Rotational levels of ²³Na²⁰⁵Tl up to J = 80

For the ¹Σ⁺ state of ²³Na²⁰⁵Tl, let ρ = r/(3.271 Å) > 0 be the scaled bond length and z = 1 − 1/ρ. At rotational quantum number J, in cm⁻¹,

H_J = 0.07622(−d²/dρ² + J(J + 1)/ρ²) + V, V = 59100z² − 30000z³ − 91000z⁴ − 70000z⁵ + 1500000z⁶.

The constant B = 0.07622 belongs to the reduced mass 20.671 u. V was fitted to CCSD(T)/def2-TZVPP energies from 2.85 to 3.83 Å (rms error 0.5 cm⁻¹ about its unrounded minimum) and made to keep a single well outside that range; the rounded numbers define H_J.

Bound the lowest eigenvalue E(J) for J ≤ 80, and the rotational constant B₀ = 0.07622⟨1/ρ²⟩ of the J = 0 state. All claims are about this model, not about experiment.

Bounds, including the coefficients of linear ones, the range of B₀'s percentage change and any figure marked "at least", are rounded outwards (lower ones down, upper ones up). Gaps and percentages come from the printed numbers.

By Sturm's theorem V ≥ 50740(z − 0.0002)² − 0.02 for all z < 1. The right side is Kratzer's potential, 50740/ρ² − 101459.7/ρ + 50719.69. Its 1/ρ² term joins the centrifugal one, leaving a Coulomb problem at any J. With g = 50740/0.07622 = 665704.539 and n = ½ + √(g + (J + ½)²),

E(J) ≥ 50740·0.9998²·(1 − g/n²) − 0.02.

At J = 0, n = 816.407341 and E ≥ 62.1; at J = 80, n = 820.368764 and E ≥ 550.1. The curve 50700(z − 0.0001)² − 1, also under V and with its own g = 665179.743, gives a lower bound β on the next level when n is raised by 1.

Trial functions ρ^p exp(−bρ) have rational moments. For J = 0 take p = 878.4 and b = 877, so that (1756.8 − k)⟨zᵏ⁺¹⟩ = (2.8 − 2k)⟨zᵏ⟩ + k⟨zᵏ⁻¹⟩ and ⟨z⟩ = 0.00159, ⟨z²⟩ = 0.0005702671, ⟨z³⟩ = 1.427×10⁻⁶, ⟨z⁴⟩ = 9.729×10⁻⁷, ⟨z⁵⟩ = 3.69×10⁻¹⁰ and ⟨z⁶⟩ = 2.78×10⁻⁹. The kinetic energy is 0.07622·877²/1755.8 = 33.38821 and ⟨V⟩ = 33.70279 − 0.04280 − 0.08853 − 0.00003 + 0.00416. The sum ε, rounded up below, is an upper bound, and with the variance σ² Temple's lower bound is ε − σ²/(β − ε).

J | Kratzer's bound | p | b | ε | σ² | β | Temple's bound
0 | 62.1 | 878.4 | 877 | 66.9639 | 1.02 | 184.9 | 66.9551
20 | 94.0 | 878.9 | 877 | 98.8765 | 1.03 | 216.7 | 98.8677
40 | 186.5 | 878.24 | 875 | 191.3780 | 1.04 | 308.9 | 191.3690
60 | 338.9 | 877.5 | 872 | 343.8937 | 1.10 | 460.8 | 343.8843
80 | 550.1 | 876.7 | 868 | 555.4762 | 1.14 | 671.3 | 555.4663

At J = 80 the gap between the bounds, relative to the rotational energy 488.5, is 1.1% with Kratzer's curve (200 ms) and 0.0020% with Temple's (70 ms, given β). Mixing in the powers ρ^(p−2) to ρ^(p+2) gives [555.473231, 555.473232], or 2.0×10⁻⁷% (4 ms, given β, p and b), and with ρ^(p−4) to ρ^(p+4) the gap is 2.0×10⁻⁷% (6 ms). Those nine functions give 66.961228 ≤ E(0) ≤ 66.961229, 98.873796 ≤ E(20) ≤ 98.873797, 191.375295 ≤ E(40) ≤ 191.375296, 343.890851 ≤ E(60) ≤ 343.890852 and 555.473231 ≤ E(80) ≤ 555.473232.

H_J is linear in λ = J(J + 1), so E is a minimum of linear functions and concave in λ. It lies above the chord from λ = 0 to 6480, and below the line given by the J = 0 trial function, whose ⟨1/ρ²⟩ is 1754²/(1756.8·1755.8). For all 81 values of J at once,

66.961 + 0.0753876λ ≤ E(J) ≤ 66.9639 + 0.0760206λ.

At J = 40 (λ = 1640) this reads 190.596664 ≤ E ≤ 191.637684. The chord loses 0.78 there, against 4.9 for Kratzer's curve.

B₀ is the slope at λ = 0, so it lies between the slopes of the chords on either side. The operator is just as well defined for the unphysical λ = ±¼. Thirteen functions give E ≥ 66.9422230563 at λ = −¼, E ≤ 66.9612289824 at 0 and E ≥ 66.9802348960 at ¼, so 0.076023654 ≤ B₀ ≤ 0.076023705. Zero-point motion thus changes the rotational constant of ²³Na²⁰⁵Tl by −0.2577% to −0.2575%. Dunham's first-order estimate, with ω = 2√(0.07622·59100) and a₁ = −30000/59100 − 2, is B + 3B²(1 + a₁)/ω = 0.076024255, too high by at least 5.4×10⁻⁷.

Concavity also makes the rigid rotor E(0) + B₀λ an upper bound. Its certified excess, beside the usual centrifugal estimate (0.07622²/59100)λ², is:

J | excess | estimate
20 | [0.017365, 0.017390] | 0.0173400
40 | [0.264724, 0.264811] | 0.264386
60 | [1.31694, 1.31714] | 1.316778
80 | [4.12127, 4.12161] | 4.12763

At J = 80 the estimate is too high by at least 0.0060.

Gaps and ratios use the printed bounds unless stated. Intermediate decimals and uncertified values are each rounded from full precision.